Six strictly correlated electrons in a dome-shaped dot

In the continuous plane, six electrons have a density ρ ∝ (1 − r²/4) for r < 2. Pairs at distance d repel with w = 1/d − 1/√(d² + 16). V is the least mean repulsion of any plan, a joint distribution of the 6 positions with density ρ.

Bounds on V are rounded outwards (lower ones down, upper ones up), and percentages come from the printed numbers unless stated otherwise.

A first bound uses only ∫r²ρ = 6·(4/3) = 8. As Σ_{i<j} d² = 6Σ|r_i|² − |Σr_i|², the mean d² of the 15 pairs is at most (2/5)·8 = 3.2, and since w is falling and convex in d², V is at least 15 times w at that d²: V ≥ 4.96.

Upper bounds. The mean number N(r) within r is 1, 2, … at r = 0.590, 0.857, 1.08, 1.30, 1.54. Cut ρ into 2400 thin annuli of equal weight, deal them into 400 equally likely configurations, optimize each one's angles and rotate it at random. Placing electrons at N(r) = t, 1 + t, 2 + t, … for 0 < t < 1 gives V ≤ 6.4679, the zigzag t, 2 − t, 2 + t, 4 − t, 4 + t, … gives 6.4127, and annealing the deal gives 6.3770 (7 s).

Lower bounds. Suppose w ≥ g = u(r) + u(r′) + Σ_{l≤L} K_l(r, r′) cos lθ at all radii and mutual angles θ, where each kernel K_l is positive semidefinite. Summed over all pairs and self-pairs, its term is a sum of squared multipole moments, which average at least those of ρ (zero for l > 0). So V ≥ 5∫ρu + ½∬ρρK₀ − ½Σ∫ρK_l(r, r). A semidefinite program finds g in 18 radial splines, and interval arithmetic checks it everywhere, lowering it slightly where needed. Gaps to the best plan are relative to its repulsion:
L | unknowns | V ≥ | gap | time | g at r = r′ = 1.1
0 | 171 | 4.3013 | 33% | 3 s | 0.235
1 | 342 | 5.8875 | 7.7% | 4 s | 0.402 + 0.223 cos θ
2 | 513 | 6.2980 | 1.2% | 4 s | 0.496 + 0.351 cos θ + 0.091 cos 2θ
3 | 684 | 6.3691 | 0.12% | 5 s | 0.547 + 0.426 cos θ + 0.145 cos 2θ + 0.032 cos 3θ
4 | 855 | 6.3692 | 0.12% | 6 s | 0.546 + 0.425 cos θ + 0.143 cos 2θ + 0.032 cos 3θ
Terms of g under 0.0005 in size are left out.

So 6.3692 ≤ V ≤ 6.3770. What follows is uncertified. In the best plan, multipole fluctuations account for 11% of the unrounded gap (l = 0), 18% (l = 1), 8% (l = 2) and 3% (l = 3). The rest is any other l, w − g on the plan's pairs, and discretization.

The bound's derivative approximates the Kantorovich potential v = δV/δρ; a trap −v would balance the repulsion. The last three columns are averages over the best plan, for an electron at r and for the count within r:
r | N(r) | ρ | v − v(1.8) | outward force | distance to nearest neighbour | count's variance
0.26 | 0.20 | 0.94 | 2.14 | 0.51 | 1.2 | 0.16
0.45 | 0.59 | 0.91 | 2.00 | 1.1 | 1.1 | 0.24
0.63 | 1.13 | 0.86 | 1.77 | 1.4 | 1.1 | 0.11
0.78 | 1.69 | 0.81 | 1.55 | 1.6 | 1.1 | 0.70
0.9 | 2.18 | 0.76 | 1.35 | 1.7 | 1.1 | 0.91
1 | 2.62 | 0.72 | 1.18 | 1.7 | 1.2 | 0.52
1.1 | 3.08 | 0.67 | 1.02 | 1.7 | 1.1 | 0.20
1.3 | 4.00 | 0.55 | 0.685 | 1.6 | 1.2 | 1.01
1.4 | 4.44 | 0.49 | 0.529 | 1.5 | 1.2 | 0.68
1.5 | 4.85 | 0.42 | 0.383 | 1.4 | 1.3 | 0.49
1.7 | 5.54 | 0.26 | 0.119 | 1.2 | 1.4 | 0.25
1.8 | 5.78 | 0.18 | 0 | 1.1 | 1.4 | 0.17

How closely the rounded series for g follow w at r = r′ = 1.1 (rounded and not yet lowered, they can slightly exceed it):
θ | w | L = 1 | L = 2 | L = 4
15° | 3.233 | 0.617 | 0.914 | 1.103
30° | 1.509 | 0.595 | 0.845 | 0.986
45° | 0.943 | 0.560 | 0.744 | 0.824
60° | 0.668 | 0.514 | 0.626 | 0.655
75° | 0.510 | 0.460 | 0.508 | 0.510
90° | 0.410 | 0.402 | 0.405 | 0.403
105° | 0.344 | 0.344 | 0.326 | 0.335
120° | 0.299 | 0.291 | 0.275 | 0.294
150° | 0.250 | 0.209 | 0.238 | 0.249
180° | 0.235 | 0.179 | 0.236 | 0.232

Each program's dual is a relaxed pair distribution. In any plan 6 + 2⟨Σ_{i<j} cos lθ⟩ is a mean square, but these distributions need to keep it nonnegative only for l ≤ L:
l | L = 1 | L = 2 | L = 4 | plan
1 | 0.2 | 0.4 | 0.4 | 0.4
2 | −19 | 0.6 | 0.9 | 0.6
3 | 19 | −13 | 0.6 | 0.5
4 | 23 | 25 | 2.5 | 1.5
5 | −11 | 6 | 15 | 14
6 | −0.9 | 12 | 10 | 14

Some of the plan's configurations, as radii and angles from the outermost, with their repulsion before rounding:
1.4 at 0°, 1.3 at 75°, 1.1 at 287°, 1.0 at 145°, 1.0 at 217°, 0.18 at 15°: repulsion 6.66
1.7 at 0°, 1.2 at 75°, 1.1 at 288°, 0.96 at 217°, 0.93 at 145°, 0.32 at 7°: repulsion 6.50
1.6 at 0°, 1.6 at 88°, 1.2 at 224°, 0.85 at 155°, 0.85 at 293°, 0.41 at 44°: repulsion 6.38
1.8 at 0°, 1.6 at 134°, 1.3 at 243°, 0.83 at 63°, 0.64 at 315°, 0.49 at 178°: repulsion 6.17
1.8 at 0°, 1.5 at 125°, 1.4 at 241°, 0.72 at 58°, 0.66 at 308°, 0.56 at 180°: repulsion 6.22